Randomly cut springs in a harmonic bcc lattice: the zero-point energy

Atoms of mass 1 (A) and 3 (B) on an infinite bcc lattice with A atoms at the corners of cubes and B atoms at their centres move in three dimensions. A spring along the unit vector d costs ½K(d·(x_i − x_j))², with K = 4 to first neighbours (4 springs per atom) and K = 1 to second neighbours (3 springs per atom). Independently, with probability 2/3, each spring is removed.
Bound the quantum ground-state energy per atom, e, with ħ = 1.

Bounds and ranges, including those in percent, are rounded outwards (lower ends down, upper ends up). Gaps and other percentages come from the printed bounds.

Let ξ = 1 or 0 be the factor on a spring's stiffness, so that ξ_k = ⟨ξᵏ⟩ = 1/3 for every k ≥ 1. With D the force-constant matrix in mass-weighted coordinates, e = ½ tr √D per atom. This is 4.0482 to 4.0494 if every ξ = 1, and 0 if every ξ = 0. It is jointly concave in the ξ's and, as a trace norm, jointly convex in their square roots. By Jensen's inequality, the uniform crystal with ξ = 1/3 gives e ≤ 2.338, and that with ξ = 1/9 = ⟨√ξ⟩² gives e ≥ 1.349. The latter is also the energy of two pure domains, up to rounding.

At most μ₀ = 7/3 modes per atom can have ω > 0. The moments μ_k = tr Dᵏ per atom are sums over closed walks on the springs. Staying on one has the weight K(1/m_i + 1/m_j), and stepping to another at the same atom ±K/m times the cosine of their angle. Using one spring j times brings a factor ξ_j:
μ₁ = (76/3)ξ₁ = 76/9
μ₂ = (1084/9)ξ₂ + (5210/27)ξ₁² = 14966/243
μ₃ = (16720/27)ξ₃ + (72440/27)ξ₁ξ₂ + (264064/243)ξ₁³ = 3574264/6561
μ₄ = (264112/81)ξ₄ + (4397600/243)ξ₁ξ₃ + (20525954/2187)ξ₂² + (66203108/2187)ξ₁²ξ₂ + (6721024/2187)ξ₁⁴ ≈ 5299.594

Now 2e sums ω over the modes, and μ_k sums ω²ᵏ. By Hölder's inequality, e ≤ ½√(μ₀μ₁) ≤ 2.220 and e ≥ ½√(μ₁³/μ₂) ≥ 1.563. Polynomials that are nonnegative for ω ≥ 0 and have no odd power beyond ω, summed over the modes, do better:
(ω − 1)²(ω − 3)²(ω² + 8ω + 19) = ω⁶ − 23ω⁴ + 235ω² − 384ω + 171 ≥ 0, so 768e ≤ 171μ₀ + 235μ₁ − 23μ₂ + μ₃, or e ≤ 1.969.
ω(ω − 2)²(ω − 3)²(31ω³ + 310ω² + 1111ω + 1500) = 31ω⁸ − 842ω⁶ + 8623ω⁴ − 50004ω² + 54000ω ≥ 0, so 108000e ≥ 50004μ₁ − 8623μ₂ + 842μ₃ − 31μ₄, or e ≥ 1.718.

Such polynomials with n double roots need the moments up to μ_2n, and the best roots are Gauss nodes. The moments are exact, from an expansion in the fluctuations of ξ with the listed number of terms.
n | μ_2n/μ_(2n−1) | terms | e ≥ | e ≤ | gap/upper bound | seconds from n − 1 to n
2 | 9.73 | 12024 | 1.728 | 1.966 | 12% | 0.03
3 | 10.9 | 322152 | 1.805 | 1.919 | 5.9% | 1
In all, 1.805 ≤ e ≤ 1.919.

The random mixture lies 33.7% to 42.3% above two pure domains. At other probabilities, with n = 3:
probability | μ₁ | μ₂ | e ≥ | e ≤ | excess over domains
0.1 | 22.8 | 264.7 | 3.768 | 3.815 | 3.3% to 4.8%
0.25 | 19 | 198.875 | 3.344 | 3.422 | 10.1% to 12.8%
0.5 | 38/3 | 5857/54 | 2.501 | 2.654 | 23.5% to 31.2%
0.75 | 19/3 | 9109/216 | 1.407 | 1.474 | 38.9% to 45.7%
0.9 | 38/15 | 3773/270 | 0.6008 | 0.6142 | 48.3% to 51.8%